Raising a lower bound one Pauli string at a time: one C–N σ bond and one N–N σ bond of methylhydrazine with its C–N2 bond stretched to 2.15 Å, in a state of higher spin

Methylhydrazine (CH₆N₂, SMILES CNN, with its heavy atoms numbered from the left), with its C–N2 bond stretched from 1.45 to 2.15 Å. Bond lengths in Å: N2–N3 1.42. We keep 4 electrons in 4 localized RHF/cc-pVDZ orbitals, and freeze the other 22. Filled in the mean field: 1 = σ(N2–N3), 2 = σ(C–N2). Empty: 3 = σ*(C–N2), 4 = σ*(N2–N3).

Here we take a higher spin than the mean field has, and keep the same orbitals and geometry.

With 3 up and 1 down electron there are 16 determinants, which fit in 4 qubits. Qubits 1 and 2 say which orbital has no up electron, as 00, 10, 01 or 11 for orbitals 1 to 4, and qubits 3 and 4 say which holds the down electron. In Pauli strings, with rounded coefficients in millihartree and without its constant or any very small terms, H is defined as this sum:
−6 X1 + 158 Z1 + 2 X2 + 325 Z2 − 13 X3 − 148 Z3 − 318 Z4 − 5 X1X2 − 51 X1Z2 − 31 Y1Y2 − 7 Z1X2 + 21 Z1Z2 + 3 X1X3 − 6 Z1Z3 − 3 X2X4 − 8 Z2Z4 + 9 X3X4 − 49 X3Z4 + 38 Y3Y4 + 6 Z3X4 − 10 Z3Z4 + 4 X1X2Z3 − 15 Y1Y2X3 + 4 Y1Y2Z3 − 5 Z1Z2Z3 − 7 X1X2X4 − 2 X1X2Z4 + 4 X1Z2Z4 − 2 Y1Y2Z4 + 2 Z1X2Z4 − 15 Z1Z2X4 − 4 Z1Z2Z4 − 15 X1Y3Y4 − 4 Z1X3X4 − 4 Z1Y3Y4 − 5 Z1Z3Z4 + 7 X2X3X4 − 15 X2Z3Z4 + 2 Z2X3X4 − 4 Z2X3Z4 + 2 Z2Y3Y4 + 2 Z2Z3X4 − 4 Z2Z3Z4 + 61 X1X2X3X4 − 2 X1X2X3Z4 − 4 X1X2Y3Y4 − 49 X1X2Z3Z4 − 2 X1Z2X3X4 + 17 X1Z2X3Z4 − 2 X1Z2Y3Y4 − 14 X1Z2Z3X4 − 4 Y1Y2X3X4 − 2 Y1Y2X3Z4 + 118 Y1Y2Y3Y4 − 7 Y1Y2Z3Z4 + 14 Z1X2X3Z4 − 14 Z1X2Z3X4 − 4 Z1X2Z3Z4 + 49 Z1Z2X3X4 + 7 Z1Z2Y3Y4 − 4 Z1Z2Z3X4 − 108 Z1Z2Z3Z4

E₀ is the lowest eigenvalue of this H. Its energy is linear in the moments, the expectation values of Pauli strings. As H is real, we can take the state to be real, so that strings with an odd number of Y's have moment zero. Minimizing ⟨H⟩ over all values of the moments that meet a chosen set of necessary conditions is a semidefinite program, and gives a lower bound (the moment or sum-of-squares hierarchy, or bootstrap).

The conditions that we impose are:
- Box bounds: every moment is within ±1.
- The square O†O has ⟨O†O⟩ ≥ 0 for every real combination O of the operators in a chosen basis, so that their moment matrix ⟨A†B⟩ is positive semidefinite. The basis can hold 1 and any string, times i if it has an odd number of Y's. Products follow from X² = Y² = Z² = 1, XY = iZ, YZ = iX and ZX = iY. A moment enters the program when it first appears in H or in a condition, so a larger basis can bring new unknowns. So we test a candidate on the known part of its matrix, leaving out the operators whose products with it are new moments.

This H is small enough to diagonalize, so we do that first. To make a trial state, we take the main kets of the exact lowest state, and optimize and round their amplitudes. This trial state, which we don't normalize, gives an upper bound. Its kets give the qubits in order, with Z = 1 on 0 and Z = −1 on 1.
ψ = 200|1100⟩ + 21|1110⟩ − 20|0011⟩ − 15|0100⟩ + 3|0000⟩ − 3|0010⟩ + 3|1010⟩ − 3|0101⟩ − 3|0111⟩ − 3|1111⟩ − 2|1001⟩ − 2|1011⟩
Its energy is U ≈ −1060.804. By the gap we mean U minus the lower bound, and by a gain or loss a rise or fall of the lower bound. We also use E₀ to judge our progress and decide when to stop.

We start with these operators in the basis:
Basis: 1, Z1, Z2, Z3, Z4, X1Z2, Y1Y2, X3Z4, Y3Y4, X1X2X3X4, X1X2Z3Z4, Y1Y2Y3Y4, Z1Z2X3X4, Z1Z2Z3Z4
The bound is then −1245.5.

At each step we look for single operators or small groups that would rule out the current minimizer, and shortlist them, mainly by cheap estimates that use ψ. We try each candidate by solving again, and keep the one that raises the bound most per operator. Those that we show or work through are picked afterwards: the winner, and a sample that favours large gains and violations. Choices are made before rounding, and ties or very near ties are broken arbitrarily. Gains, losses and computed bounds follow from the rounded gaps, so a very small gain or loss shows as zero. Moments, matrix entries, weights and other diagnostics are each rounded from unrounded values, so they can disagree in the last digits, or show as zero when small. Numbers are computed in floating point unless they are called proved. Proved bounds are rounded outwards, and the windows between them come from the printed numbers. By the minimizer we mean the optimal moments, taken near their analytic centre if they aren't unique.

In tables, O combines the new operators, and perhaps some already in the basis, so that its square has a negative average at the minimizer.

Steps 1 to 6, showing only what we keep:
step | gap | add | O | ⟨O†O⟩ | in ψ | gain
1 | 184.7 | Z1Z2Y3Y4 | Z1Z2Y3Y4 − Z1Z2Z3Z4 + 1 | −2.9 | 1.1 | 38.7
2 | 146.0 | X3 | X3 − 0.6 Y1Y2 − 0.6 X3Z4 − 0.6 X1X2X3X4 | −1.6 | 0.94 | 36.7
3 | 109.3 | X1 | X1 + 0.9 X3 + 0.9 X1Z2 | −2.2 | 0.86 | 38.0
4 | 71.3 | Z1X2X3Z4 | Z1X2X3Z4 + 0.6 X3 − 0.6 Y3Y4 − 0.6 Y1Y2Y3Y4 | −1.6 | 2.0 | 31.5
5 | 39.8 | iZ1X2Y3 | iZ1X2Y3 + 0.8 X3Z4 + 0.7 Z1X2X3Z4 | −1.0 | 0.75 | 16.8
6 | 22.95 | Z1X2 | Z1 + 0.7 Z4 + 0.7 Z1X2 | −0.88 | 0.60 | 6.77

The dual solution is a certificate: it writes ⟨H⟩ as the bound plus nonnegative terms, such as weighted squares. A term's slack is its value in ψ, so the slacks add up to the gap and show where the bound, or ψ, falls short. In a tight certificate, an operator's square can therefore have a large weight only if the operator nearly annihilates ψ. A certificate's split into squares isn't unique, so squares that we quote in different places can come from different splits.

Step 7. The gap is 16.18. We try 50 candidates, and show 8.
Terms with most slack, taking at most one from each block: 3.0(1 − ⟨X2X4⟩) has 3.1; the square of Z1X2X3Z4 + 0.91 iZ1X2Y3 − 0.5 Z4 + 1.07 + … with weight 38 has 2.4.
(a) The minimizer has ⟨X1X2X3Z4⟩ = 1 (−0.03 in ψ; coefficient −2 in ⟨H⟩, counting every term with this moment), ⟨Z2Z3X4⟩ = −1 (−0.01 in ψ; coefficient 2 in ⟨H⟩), ⟨Z1Z2⟩ = 0.97 and ⟨Y1Y2X3Z4⟩ = 0.08. For O = Z1 − iY1X2X3Z4 − 0.6 Z2 − 0.6 Y1Y2Y3Y4,
⟨O†O⟩ = 2.72 − 2⟨X1X2X3Z4⟩ − 1.2⟨Z1Z2⟩ − 1.2⟨Y1Y2X3Z4⟩ + 1.2⟨Z2Z3X4⟩ = 2.72 − 2.00 − 1.16 − 0.10 − 1.20 = −1.74, against 1.6 in ψ.
Adding iY1X2X3Z4 would bring in 4 new moments, and constrain ⟨X1X2X3Z4⟩ and ⟨Z2Z3X4⟩, whose box-bound terms have slack 2.1 + 2.0 = 4.1. It gains 4.69.
(b) The minimizer has ⟨X2X4⟩ = 1 (−0.02 in ψ; coefficient −3 in ⟨H⟩), ⟨Z1Z3⟩ = −0.94 and ⟨Z1X2Z3X4⟩ = 0.10. For O = Z3 − 0.8 X2Z3X4 + 0.7 Z1,
⟨O†O⟩ = 2.13 − 1.6⟨X2X4⟩ + 1.4⟨Z1Z3⟩ − 1.12⟨Z1X2Z3X4⟩ = 2.13 − 1.60 − 1.32 − 0.11 = −0.90, against 0.80 in ψ.
Adding X2Z3X4 would bring in 5 new moments, and constrain ⟨X2X4⟩, whose box-bound term has slack 3.1. It gains 2.89.
Gains from other candidates: iY1 → 4.17; X1X2 → 3.33; iZ1Y2X3 → 4.38; iY1Z3Z4 → 4.23; X2X3X4 → 3.97; iZ2Z3Y4 → 2.06.
We keep iY1X2X3Z4.

Step 8. The gap is 11.49. We try 50 candidates, and show 13.
(a) The minimizer has ⟨X2X4⟩ = 1 (−0.02 in ψ; coefficient −3 in ⟨H⟩), ⟨Y2Y4⟩ = −0.12 and ⟨Z2Z4⟩ = −0.99. For O = Z1Y2Y3Z4 + 0.7 iZ1X2Y3 − 0.7 Z1Z2Y3Y4,
⟨O†O⟩ = 1.98 + 1.4⟨Z2Z4⟩ − 1.4⟨X2X4⟩ + 0.98⟨Y2Y4⟩ = 1.98 − 1.39 − 1.40 − 0.12 = −0.93, against 0.59 in ψ.
Adding Z1Y2Y3Z4 would bring in 5 new moments, and constrain ⟨X2X4⟩, whose box-bound term has slack 3.1. It gains 3.48.
(b) For O = iZ1Y2X3 − 0.7 Z1X2X3Z4 − 0.7 Z1Z2X3X4,
⟨O†O⟩ = 1.98 + 1.4⟨Z2Z4⟩ − 1.4⟨X2X4⟩ + 0.98⟨Y2Y4⟩ = 1.98 − 1.39 − 1.40 − 0.12 = −0.93, against 0.59 in ψ.
Adding iZ1Y2X3 would bring in the new moments ⟨Y1Z2Y3Z4⟩ and ⟨Z1Y2Z3Y4⟩, and constrain ⟨X2X4⟩, whose box-bound term has slack 3.1. It gains 4.09.
Gains from other candidates: iY1 → 2.05; iY2X3 and Z2X3X4 → 5.81; iX2Y4 → 3.57; iY2X4 → 3.34; X1X2X4 → 3.58; Y1Y2Z4 → 1.16; iZ1X3Y4 → 3.92; iZ1Y3X4 → 3.71; iX1Z2X3Y4 → 2.05; X1Z2Z3Z4 → 1.82; Z1X2Z3Z4 → 1.80.
We keep iZ1Y2X3. To see why iZ1Y2X3 and Z1X2X3Z4 go together, note that iZ1Y2X3|1100⟩ = Z1X2X3Z4|1100⟩. So this ket of ψ is annihilated by iZ1Y2X3 − Z1X2X3Z4. Its square averages to 0.005 in ψ, against 1.0 for iZ1Y2X3 alone. The new certificate has iZ1Y2X3 in the square of iZ1Y2X3 − 0.94 Z1X2X3Z4 + 0.44 Z2 + 0.33 + …, with weight 34.

Step 9. The gap is 7.40. We try 50 candidates, and show 7.
Terms with most slack: the square of Y3Y4 − 0.94 Z1X2X3Z4 − 0.94 Z2 − 2.03 + … with weight 17 has 2.0; 2.0(1 − ⟨X1Z2X3X4⟩) has 1.9.
(a) The minimizer has ⟨X1Z2X3X4⟩ = 1 (0.03 in ψ; coefficient −2 in ⟨H⟩) and ⟨Z1Z2⟩ = 0.97. For O = iY2 + 0.7 Z1X2 + 0.7 X1X2X3X4,
⟨O†O⟩ = 1.98 − 1.4⟨Z1Z2⟩ − 1.4⟨X1Z2X3X4⟩ = 1.98 − 1.36 − 1.40 = −0.78, against 0.56 in ψ.
Adding iY2 would bring in the new moments ⟨X1Z2Z3Z4⟩, ⟨Z1X2X3X4⟩ and ⟨Z1Z2X3Z4⟩. It gains 2.58.
(b) The minimizer has ⟨Z2Z3⟩ = −0.98. For O = iZ1X2Y3 + 0.7 iZ1Y2X3 − 0.7 Y1Y2Z3X4,
⟨O†O⟩ = 1.98 + 1.4⟨Z2Z3⟩ − 1.4⟨X1Z2X3X4⟩ = 1.98 − 1.37 − 1.40 = −0.79, against 0.57 in ψ.
Adding Y1Y2Z3X4 would bring in the new moment ⟨Y1Y2X4⟩. It gains 2.91.
Gains from other candidates: iY1 → 2.15; iY1Z3Z4 → 2.03; Y1Y2Z3Z4 → 0.91; Z1X2X3X4 → 2.68; Z1X2Z3Z4 → 2.23.
We keep Y1Y2Z3X4.

If a square averages to −v at the minimizer, forcing it up to zero should raise the bound by about kv²/2, where k is its stiffness. A new operator often gains more than that, since it allows other squares too. One extra solve gives the stiffness of every square: 1/k = gᵀ(∇²Φ)⁻¹g, where g is the gradient of that average with respect to the independent moments, and Φ = −μ Σ log det is the interior-point solver's barrier, summed over the blocks and scalar inequalities, at the central path's point with μ = gap/200. These estimates can be a poor guide, so we leave them out at steps where box bounds account for much of the gap, and out of a step's table, or its set of worked examples, if that has an estimate far above the gap.

Step 10. The gap is 4.49. We try 50 candidates, and show 13.
Terms with most slack: the square of Z1X2X3Z4 + 0.81 Z2 + 0.64 Z1 + 1.88 + … with weight 29 has 1.9.
(a) The minimizer has ⟨X1Y3Y4⟩ = 0.1003 (0.02 in ψ; coefficient −15 in ⟨H⟩), ⟨Z4⟩ = 0.976, ⟨Z2Z4⟩ = −0.9872 and ⟨X1Z2Y3Y4⟩ = −0.0655. For O = iZ1Y2X3 − 0.94 Z1X2X3Z4 + 0.74 iY1Y2Z3Y4 + 0.7 Y1Y2Z3X4,
⟨O†O⟩ = 2.9212 + 1.88⟨Z2Z4⟩ − 1.48⟨X1Y3Y4⟩ − 1.316⟨X1Z2Y3Y4⟩ − 1.036⟨Z4⟩ = 2.9212 − 1.8559 − 0.1484 + 0.0862 − 1.0111 = −0.0080, against 0.026 in ψ.
Adding iY1Y2Z3Y4 would bring in the new moments ⟨X1X2X3⟩, ⟨X1Y2Z3Y4⟩ and ⟨Y1X2Z3Y4⟩, and give the enlarged matrix the lowest eigenvalue −0.028, whose eigenvector's square has stiffness 1800, which suggests a gain of 0.71. It gains 1.19.
(b) The minimizer has ⟨Y1Y2X3X4⟩ = 0.299 (0.20 in ψ; coefficient −4 in ⟨H⟩). For O = iY1Y2Y3X4 − Y1Y2Y3Y4 − 0.3 Z3,
⟨O†O⟩ = 2.09 − 2⟨Z4⟩ − 0.6⟨Y1Y2X3X4⟩ = 2.090 − 1.952 − 0.179 = −0.041, against 0.015 in ψ.
Adding iY1Y2Y3X4 would bring in 5 new moments, and give eigenvalue −0.093 and stiffness 110, so we expect 0.48. It gains 1.01.
Gains from other candidates: iY1 → 0.35; iY2 → 0.57; X1X2 → 0.88; iX2Y4, X1X2Z3X4 and Z1Z2X3Z4 → 1.44; Y1Y2X3 → 0.92; X2Y3Y4 → 1.02; X1Z2Y3Y4 → 1.13; X1Z2Z3Z4 → 0.06; Y1Y2Z3Z4 → 0.77; iY1Z2X3X4 → 0.82; iZ1Y2Y3Y4 → 0.74.
We keep iY1Y2Z3Y4. Note that iY1Y2Z3Y4|1100⟩ = −Y1Y2Z3X4|1100⟩. So this ket of ψ is annihilated by iY1Y2Z3Y4 + Y1Y2Z3X4. Its square averages to 0.042 in ψ, against 1.0 for iY1Y2Z3Y4 alone. The new certificate has iY1Y2Z3Y4 in the square of iY1Y2Z3Y4 + Y1Y2Z3X4 + 0.19 X3 − 0.14 + …, with weight 78, and its cross terms with iY1Y2Z3Y4 supply 29 of the coefficient 118 of ⟨Y1Y2Y3Y4⟩ in ⟨H⟩.

Step 11. The gap is 3.30. We try 50 candidates, and show 6.
Terms with most slack: the square of Z1X2X3Z4 + 0.77 iZ1X2Y3 + 0.68 Z2 + 1.57 + … with weight 24 has 1.5.
The off-diagonal moments that lower the minimizer's energy most, relative to ψ, are ⟨X1Z2X3Z4⟩ = −0.07 (0.01 in ψ; coefficient 17 in ⟨H⟩), ⟨Z1Z2X4⟩ = 0.05 (0.00 in ψ; coefficient −15 in ⟨H⟩) and ⟨Y1Y2X3⟩ = 0.056 (0.025 in ψ; coefficient −15 in ⟨H⟩).
add | lowest eigenvector of the enlarged matrix | eigenvalue −v | eigenvector's square in ψ | k | kv²/2 | gain
X1X2 | 0.6 X1X2 + 0.5 Z1Z2Y3Y4 + 0.3 Y1Y2 − 0.3 X1X2Z3Z4 + … | −0.15 | 0.012 | 71 | 0.80 | 1.22
iX1Y2 | 0.6 iX1Y2 + 0.5 Z1Z2Y3Y4 + 0.4 Y1Y2 − 0.2 X1X2Z3Z4 + … | −0.086 | 0.015 | 190 | 0.70 | 1.39
Z3Z4 | 0.7 Z3Z4 + 0.4 Z1 − 0.3 Z4 − 0.2 Z3 + … | −0.058 | 0.0089 | 360 | 0.61 | 1.15
Y1Y2Z3 | 0.6 Y1Y2Z3 − 0.5 Z1Z2Y3Y4 + 0.3 X1X2Z3Z4 − 0.3 Y1Y2 + … | −0.089 | 0.012 | 190 | 0.75 | 1.03
iZ1Z2X3Y4 | 0.6 iZ1Z2X3Y4 − 0.5 Z1Z2Y3Y4 + 0.3 Z4 + 0.3 Z1Z2X3X4 + … | −0.024 | 0.013 | 1600 | 0.46 | 0.85
iZ1Z2Y3X4 | 0.6 iZ1Z2Y3X4 − 0.6 Z1Z2Y3Y4 + 0.3 Z1 + 0.2 Z1Z2Z3Z4 + … | −0.037 | 0.0076 | 760 | 0.52 | 0.72
We keep iX1Y2. Note that iX1Y2|1100⟩ = −Y1Y2|1100⟩. So this ket of ψ is annihilated by iX1Y2 + Y1Y2. Its square averages to 0.064 in ψ, against 1.0 for iX1Y2 alone. The new certificate has iX1Y2 in the square of Y1Y2 + 0.99 iX1Y2 − 0.44 Z1 − 0.41 Z1Z2Z3Z4 + …, with weight 29.

Step 12. The gap is 1.907. We try 50 candidates, and show 10.
Terms with most slack: the square of Y1Y2Z3X4 + 0.86 iY1Y2Z3Y4 − 0.6 Z1Z2Z3Z4 + 1.75 + … with weight 36 has 0.59.
Off the diagonal, the energy is lowered most by ⟨X1Z2X3Z4⟩ = −0.05 (0.01 in ψ; coefficient 17 in ⟨H⟩), ⟨Z1Z2X4⟩ = 0.032 (−0.002 in ψ; coefficient −15 in ⟨H⟩) and ⟨X2X3X4⟩ = −0.05 (−0.01 in ψ; coefficient 7 in ⟨H⟩).
add | eigenvector | −v | in ψ | k | kv²/2 | gain
X1Z4 | 0.6 X1Z4 + 0.4 Z4 − 0.4 iZ1X2Y3 + 0.4 X1Z2 + … | −0.055 | 0.0046 | 150 | 0.23 | 0.277
iX1X2Y3 | 0.5 Z3 + 0.5 iX1X2Y3 + 0.4 iY1X2X3Z4 − 0.3 X1X2Z3Z4 + … | −0.038 | 0.0072 | 270 | 0.19 | 0.525
X1Y2Y3 | 0.5 Z3 + 0.5 iY1X2X3Z4 − 0.5 X1Y2Y3 − 0.3 iZ1Y2X3 + … | −0.035 | 0.0020 | 290 | 0.18 | 0.349
Y1Y2X3 | 0.5 Y1Y2X3 + 0.5 iY1X2X3Z4 + 0.4 Z3 + 0.3 Z1X2X3Z4 + … | −0.055 | 0.0022 | 350 | 0.53 | 0.566
iZ1Y3X4 | 0.6 iZ1Y3X4 + 0.4 Z1Z2Y3Y4 − 0.4 Z3 + 0.3 + … | −0.012 | 0.0021 | 4500 | 0.32 | 0.368
X2X3X4 | 0.5 X1X2X3X4 + 0.4 X1 + 0.2 X2X3X4 + 0.4 + … | −0.021 | 0.0026 | 1500 | 0.33 | 0.603
Y1Y2X3Z4 | 0.5 Z3 + 0.5 Y1Y2X3Z4 + 0.4 iY1X2X3Z4 − 0.3 Y1Y2 + … | −0.036 | 0.0081 | 310 | 0.20 | 0.461
iY1Y2Y3Z4 | 0.5 iY1X2X3Z4 − 0.5 iY1Y2Y3Z4 + 0.4 Z2 + 0.4 Z3 + … | −0.064 | 0.0037 | 78 | 0.16 | 0.301
iZ1Y2Y3Y4 | 0.5 Y1Y2Y3Y4 − 0.5 X1X2X3X4 − 0.4 X1 − 0.2 iZ1Y2Y3Y4 + … | −0.017 | 0.0026 | 1500 | 0.22 | 0.436
iZ1Z2Y3Z4 | 0.5 iZ1Z2Y3Z4 − 0.5 iX1Y2 − 0.4 Z2 + 0.3 X1X2Z3Z4 + … | −0.040 | 0.0070 | 190 | 0.15 | 0.324
We keep X2X3X4.

Step 13. The gap is 1.304. We try 50 candidates, and show 8.
Terms with most slack: the square of Z2 + 0.87 Y1Y2Z3X4 + 0.75 iY1Y2Z3Y4 + 2.3 + … with weight 29 has 0.42.
(a) The minimizer has ⟨Y1X2Y3Z4⟩ = 0.012 (−0.03 in ψ; coefficient 0 in ⟨H⟩), ⟨Z2Z4⟩ = −0.994, ⟨X1Y2Y3⟩ = −0.046 and ⟨Z1Z2Z4⟩ = 0.962. For O = Y1Y2X3 + iY1X2X3Z4 + 0.6 Z3 − 0.6 Z1Z2Z3Z4,
⟨O†O⟩ = 2.72 + 2⟨Z2Z4⟩ − 1.2⟨Y1X2Y3Z4⟩ + 1.2⟨X1Y2Y3⟩ − 0.72⟨Z1Z2Z4⟩ = 2.720 − 1.988 − 0.014 − 0.055 − 0.693 = −0.030, against 0.023 in ψ.
Adding Y1Y2X3 would give eigenvalue −0.053 and stiffness 260, so we expect 0.37. It gains 0.481.
(b) The minimizer has ⟨Z1Z2X3Z4⟩ = 0.214 (0.204 in ψ; coefficient 0 in ⟨H⟩) and ⟨Z2Z3⟩ = −0.9803. For O = iX1Y2 − X1X2Z3 − 0.2 iY1X2X3Z4,
⟨O†O⟩ = 2.04 + 2⟨Z2Z3⟩ − 0.4⟨Z1Z2X3Z4⟩ = 2.0400 − 1.9606 − 0.0856 = −0.0062, against 0.0041 in ψ.
Adding X1X2Z3 would bring in the new moments ⟨X2Z3⟩ and ⟨Y1Y3Z4⟩, and give eigenvalue −0.013 and stiffness 1800, so we expect 0.15. It gains 0.345.
Gains from other candidates: Z2X3 → 0.402; iX1Y2X3 → 0.229; Y1Y2Z3 → 0.243; Z1Z2X3 → 0.154; iY1Y2Y3Z4 → 0.260; Z1X2Z3X4 → 0.255.
We keep Y1Y2X3. Note that Y1Y2X3|1100⟩ = −iY1X2X3Z4|1100⟩. So this ket of ψ is annihilated by Y1Y2X3 + iY1X2X3Z4. Its square averages to 0.005 in ψ, against 1.0 for Y1Y2X3 alone. The new certificate has Y1Y2X3 in the square of Z2 − 0.89 Y1Y2X3 − 0.71 iY1X2X3Z4 + 1.35 + …, with weight 13.

Step 14. The gap is 0.823. We try 50 candidates, and show 8.
Terms with most slack: the square of Y1Y2Z3X4 + 0.99 iY1Y2Z3Y4 + 0.59 Y1Y2 + 0.6 + … with weight 45 has 0.26.
Off the diagonal, the energy is lowered most by ⟨X1Z2X3Z4⟩ = −0.03 (0.01 in ψ; coefficient 17 in ⟨H⟩), ⟨Z1Z2X4⟩ = 0.016 (−0.002 in ψ; coefficient −15 in ⟨H⟩) and ⟨Z1X2Z3X4⟩ = 0.033 (0.016 in ψ; coefficient −14 in ⟨H⟩).
add | eigenvector | −v | in ψ | k | kv²/2 | gain
iY4 | 0.6 Z1Z2X3X4 + 0.5 Z1Z2Y3Y4 − 0.4 Z2 + 0.1 iY4 + … | −0.010 | 0.0012 | 3400 | 0.17 | 0.172
iZ2Y3 | 0.6 iZ2Y3 − 0.4 X3 + 0.4 Z1Z2Z3Z4 − 0.4 Z1 + … | −0.016 | 0.0016 | 250 | 0.032 | 0.141
Z3X4 | 0.5 Z1Z2X3X4 + 0.5 Z1Z2Y3Y4 − 0.4 Z2 − 0.1 Z3X4 + … | −0.010 | 0.0015 | 3300 | 0.17 | 0.216
iX1X2Y3 | 0.4 iX1Y2 − 0.4 iX1X2Y3 + 0.4 Y1Y2 − 0.3 Z1Z2X3X4 + … | −0.010 | 0.0010 | 1200 | 0.060 | 0.222
Z2Z3X4 | 0.5 Z1Z2X3X4 + 0.5 Z1Z2Y3Y4 − 0.4 Z1Z2Z3Z4 + 0.1 Z2Z3X4 + … | −0.011 | 0.0018 | 3600 | 0.22 | 0.198
X1Z2Y3Y4 | 0.5 Z1Z2Y3Y4 − 0.5 Y3Y4 − 0.4 Z1Z2Z3Z4 + 0.1 X1Z2Y3Y4 + … | −0.0062 | 0.0015 | 16000 | 0.31 | 0.208
iY1Z2X3X4 | 0.5 Z1Z2Y3Y4 − 0.5 Y3Y4 − 0.3 Z1Z2Z3Z4 − 0.1 iY1Z2X3X4 + … | −0.0070 | 0.0015 | 8500 | 0.21 | 0.234
Z1Z2X3Z4 | 0.5 Z1Z2X3Z4 − 0.5 Z1 + 0.4 Z2 − 0.4 + … | −0.023 | 0.0046 | 110 | 0.029 | 0.072
We keep iY1Z2X3X4.

Step 15. The gap is 0.589. We try 51 candidates, and show 7.
Terms with most slack: the square of iZ1X2Y3 − 0.81 Y1Y2Z3X4 − 0.8 iY1Y2Z3Y4 + 0.64 iZ1Y2X3 + … with weight 33 has 0.22.
add | eigenvector | −v | in ψ | k | kv²/2 | gain
Y1Y3 | 0.3 Z2 − 0.3 Z1Z2Y3Y4 + 0.07 Y1Y3 − 0.6 + … | −0.0032 | 0.0014 | 12000 | 0.061 | 0.134
Y2Y4 | 0.4 iX1Y2 − 0.3 X1Z2 + 0.06 Y2Y4 + 0.5 + … | −0.0028 | 0.0013 | 31000 | 0.12 | 0.160
Z1Z2X3 | 0.5 Z1Z2X3 − 0.5 Z1 + 0.4 Z2 − 0.4 Z4 + … | −0.027 | 0.0056 | 82 | 0.030 | 0.084
Z1X3Z4 | 0.5 Z1X3Z4 + 0.5 Z1 − 0.3 Z2 + 0.3 Z4 + … | −0.030 | 0.0044 | 74 | 0.033 | 0.078
Z2Z3X4 | 0.6 Z1Z2X3X4 + 0.5 Z1Z2Y3Y4 − 0.4 Z1Z2Z3Z4 + 0.1 Z2Z3X4 + … | −0.0055 | 0.0018 | 2800 | 0.042 | 0.078
X1Z2X3Z4 | 0.4 Z1 + 0.3 Z1Z2Y3Y4 + 0.07 X1Z2X3Z4 + 0.4 + … | −0.0037 | 0.0016 | 9200 | 0.063 | 0.132
iY1X2Z3Z4 | 0.6 iY1X2Z3Z4 − 0.5 iX1Y2 + 0.4 X1 + 0.4 X1Z2 + … | −0.0064 | 0.00054 | 3900 | 0.080 | 0.132
We keep Y2Y4.

With 15 operators added, the bound is −1061.233 and the gap is 0.429. We stop here, because little is left to gain in this way.

Putting every allowed operator into the basis would leave a gap of 0.315.

To see which of the first 14 choices still matter, we take each out of the final basis in turn:
operators | gain when added | loss if removed now
Z1Z2Y3Y4 | 38.7 | 26.88
X3 | 36.7 | 0.254
X1 | 38.0 | 0.609
Z1X2X3Z4 | 31.5 | 0.928
iZ1X2Y3 | 16.8 | 4.64
Z1X2 | 6.77 | 1.982
iY1X2X3Z4 | 4.69 | 2.59
iZ1Y2X3 | 4.09 | 0.256
Y1Y2Z3X4 | 2.91 | 0.668
iY1Y2Z3Y4 | 1.19 | 0.449
iX1Y2 | 1.39 | 0.808
X2X3X4 | 0.603 | 0.482
Y1Y2X3 | 0.481 | 0.434
iY1Z2X3X4 | 0.234 | 0.217

The sum-of-squares certificate for the conditions that we chose, rounded to rational numbers and verified in exact arithmetic, proves E₀ ≥ −1061.233. These are some of its main squares:
weight | operator | slack
98 | Y1Y2Z3X4 + 0.97 iY1Y2Z3Y4 + 0.24 X1X2X3X4 − 0.22 Y1Y2Y3Y4 + … | 0.066
77 | Z2 − 0.35 Z3 − 0.33 Z4 + 2.02 + … | 0.104
69 | Y1Y2 + 0.61 iX1Y2 + 0.36 X1X2Z3Z4 − 0.24 X1X2X3X4 + … | 0.062
43 | iZ1X2Y3 + 0.6 iZ1Y2X3 + 0.42 Z1X2X3Z4 + 0.29 Z1 + … | 0.114
23 | iZ1Y2X3 − 0.99 Z1X2X3Z4 − 0.52 Z3 + 0.63 + … | 0.013
14 | Z3 + 0.7 Z1Z2Y3Y4 − 0.69 Y3Y4 − 0.94 + … | 0.019
Note that Y1Y2Z3X4|1100⟩ = −iY1Y2Z3Y4|1100⟩. So this ket of ψ is annihilated by Y1Y2Z3X4 + iY1Y2Z3Y4. Its square averages to 0.042 in ψ, against 1.0 for Y1Y2Z3X4 alone.

With the trial state, we have proved −1061.233 ≤ E₀ ≤ −1060.803, a window of 0.430. Our earlier diagonalization gave E₀ ≈ −1061.119, so the lower bound is off by 0.114 and the upper by 0.316.